Slowest relaxation of a stirred mixture of 4 species

N particles react by
2A ⇌ 2B, k = 2 forward, 2 back
2A ⇌ C + D, k = 2 forward, 9 back
A + B ⇌ 2C, k = 1 forward, 9 back
2B ⇌ 2D, k = 8 forward, 18 back
2C ⇌ C + D, k = 4 forward, 2 back
at rates k·nn′/N, or k·n(n − 1)/N for like reactants. Bound the master equation's least nonzero decay rate Δ, over all compositions, as N → ∞.

All bounds are rounded outwards (lower ones down, upper ones up). The percentage width comes from the printed bounds.

Write dp/dt = −Hp/N. Detailed balance holds at A:B:C:D = 3:3:1:2, so H is similar to a sum of positive terms hᵢⱼ, one for each pair of particles. Two particles: H = [[8,0,−4,0,−9,0], [0,1,0,−18,0,0], [−4,0,20,0,0,−36], [0,−1,0,26,−2,0], [−4,0,0,−8,11,0], [0,0,−16,0,0,36]] on AA,AB,BB,CC,CD,DD; and H = 0 on any other pair. So a pair term has norm at most 53.422.

Upper bounds. The fractions obey a′ = −8a² − ab + 4b² + 9c² + 18cd, b′ = 4a² − ab − 20b² + 9c² + 36d², c′ = 2a² + 2ab − 22c² − 7cd, d′ = 2a² + 16b² + 4c² − 11cd − 36d². Near an equilibrium, linear observables are eigenfunctions up to an error of order 1/√N, so each nonzero eigenvalue x of the linearized dynamics is at least Δ. Its matrix is minus the Jacobian. For example, by composition A:B:C:D,
3:3:1:2 has [[51,−21,−54,−18], [−21,123,−18,−144], [−18,−6,58,7], [−12,−96,14,155]]/9, x(3x³ − 129x² + 1358x − 3696) = 0, so Δ ≤ 4.308.

Lower bounds. H² sums products of pair terms that coincide (≥ 0), share one particle (T) or are disjoint (R ≥ 0). If T + tR ≥ κH for n particles and some fixed t, averaging over the n-subsets of N particles gives T + tR(n − 3)/(N − 3) ≥ κH(N − 2)/(n − 2). For large N the left side is at most H², so Δ ≥ κ/(n − 2). For n = 3, κ is the least generalized eigenvalue away from the zero mode. On the classes of connected states on which H acts:
AAA,AAB,ABB,ACC,ACD,ADD,BBB,BCC,BCD,BDD: H = [[24,0,−4,0,−9,0,0,0,0,0], [0,10,0,−18,0,0,−12,0,−9,0], [−12,0,22,0,0,−36,0,−18,0,0], [0,−2,0,26,−2,0,0,0,0,0], [−12,0,0,−8,11,0,0,0,0,0], [0,0,−16,0,0,36,0,0,0,0], [0,−4,0,0,0,0,60,0,0,−36], [0,0,−2,0,0,0,0,26,−2,0], [0,−4,0,0,0,0,0,−8,11,0], [0,0,0,0,0,0,−48,0,0,36]], T = [[384,0,−72,0,−144,0,0,72,0,0], [0,66,0,−162,0,0,−504,0,−18,288], [−216,0,114,0,72,−72,0,−378,0,0], [0,−18,0,18,0,0,24,0,18,0], [−192,0,32,0,72,0,0,0,0,0], [0,0,−32,0,0,0,0,288,0,0], [0,−168,0,72,0,0,2400,0,0,−1440], [24,0,−42,0,0,72,0,18,0,0], [0,−8,0,72,0,0,0,0,0,0], [0,128,0,0,0,0,−1920,0,0,1152]], κ³(4κ⁶ − 235κ⁵ + 2991κ⁴ + 3148κ³ − 118864κ² + 67968κ + 930816) = 0, κ = −5.121
AAC,AAD,ABC,ABD,BBC,BBD,CCC,CCD,CDD,DDD: H = [[8,0,0,0,−4,0,0,−18,0,0], [0,8,0,0,0,−4,0,0,−18,0], [0,0,1,0,0,0,−54,0,0,0], [0,0,0,1,0,0,0,−18,0,0], [−4,0,0,0,20,0,0,0,−36,0], [0,−4,0,0,0,20,0,0,0,−108], [0,0,−1,0,0,0,78,−4,0,0], [−4,0,0,−1,0,0,−24,48,−4,0], [0,−4,0,0,−16,0,0,−8,58,0], [0,0,0,0,0,−16,0,0,0,108]], T = [[36,0,0,18,0,0,216,−666,72,0], [0,36,0,0,288,0,0,72,−846,0], [0,0,36,0,0,0,−2808,144,0,0], [72,0,0,0,0,0,432,−396,0,0], [0,144,0,0,0,0,0,288,−792,0], [0,0,0,0,0,1152,0,0,0,−7776], [8,0,−52,4,0,0,4104,−356,16,0], [−148,8,16,−22,64,0,−2136,1466,−276,0], [32,−188,0,0,−352,0,192,−552,1826,0], [0,0,0,0,0,−1152,0,0,0,7776]], κ = −20.24
That proves nothing.

Lower bounds on Δ as n grows. Knabe's version uses only the n-particle gap ε and the pair term's norm, and the other columns are κ/(n − 2):
n | largest matrix | gap ε of H ≥ | Knabe (ε − 53.422)/(n − 2) | t = 0 | t = 1 | t = 100 | seconds
3 | 10 | 0.3267 | none | fails (≈ −20) | fails (≈ −20) | fails (≈ −20) | 0.02
4 | 19 | 1.701 | none | fails (≈ −8.1) | fails (≈ −8.1) | fails (≈ −8.1) | 0.02
5 | 28 | 3.163 | none | fails (≈ −3.8) | fails (≈ −2.5) | 3.68 | 0.03
7 | 60 | 7.239 | none | fails (≈ −1.5) | 0.156 | 4.19 | 0.05
10 | 146 | 16.72 | none | fails (≈ −0.57) | 1.17 | 4.260 | 0.1
15 | 408 | 41.47 | none | fails (≈ −0.11) | 2.56 | 4.282 | 1

So 4.282 ≤ Δ ≤ 4.308, a width of 0.60% of the upper bound. A worst state (uncertified) at n = 15, t = 100 has mean composition 32:33:13:22%, against 33:33:11:22% (100% in all before rounding) for the best equilibrium above.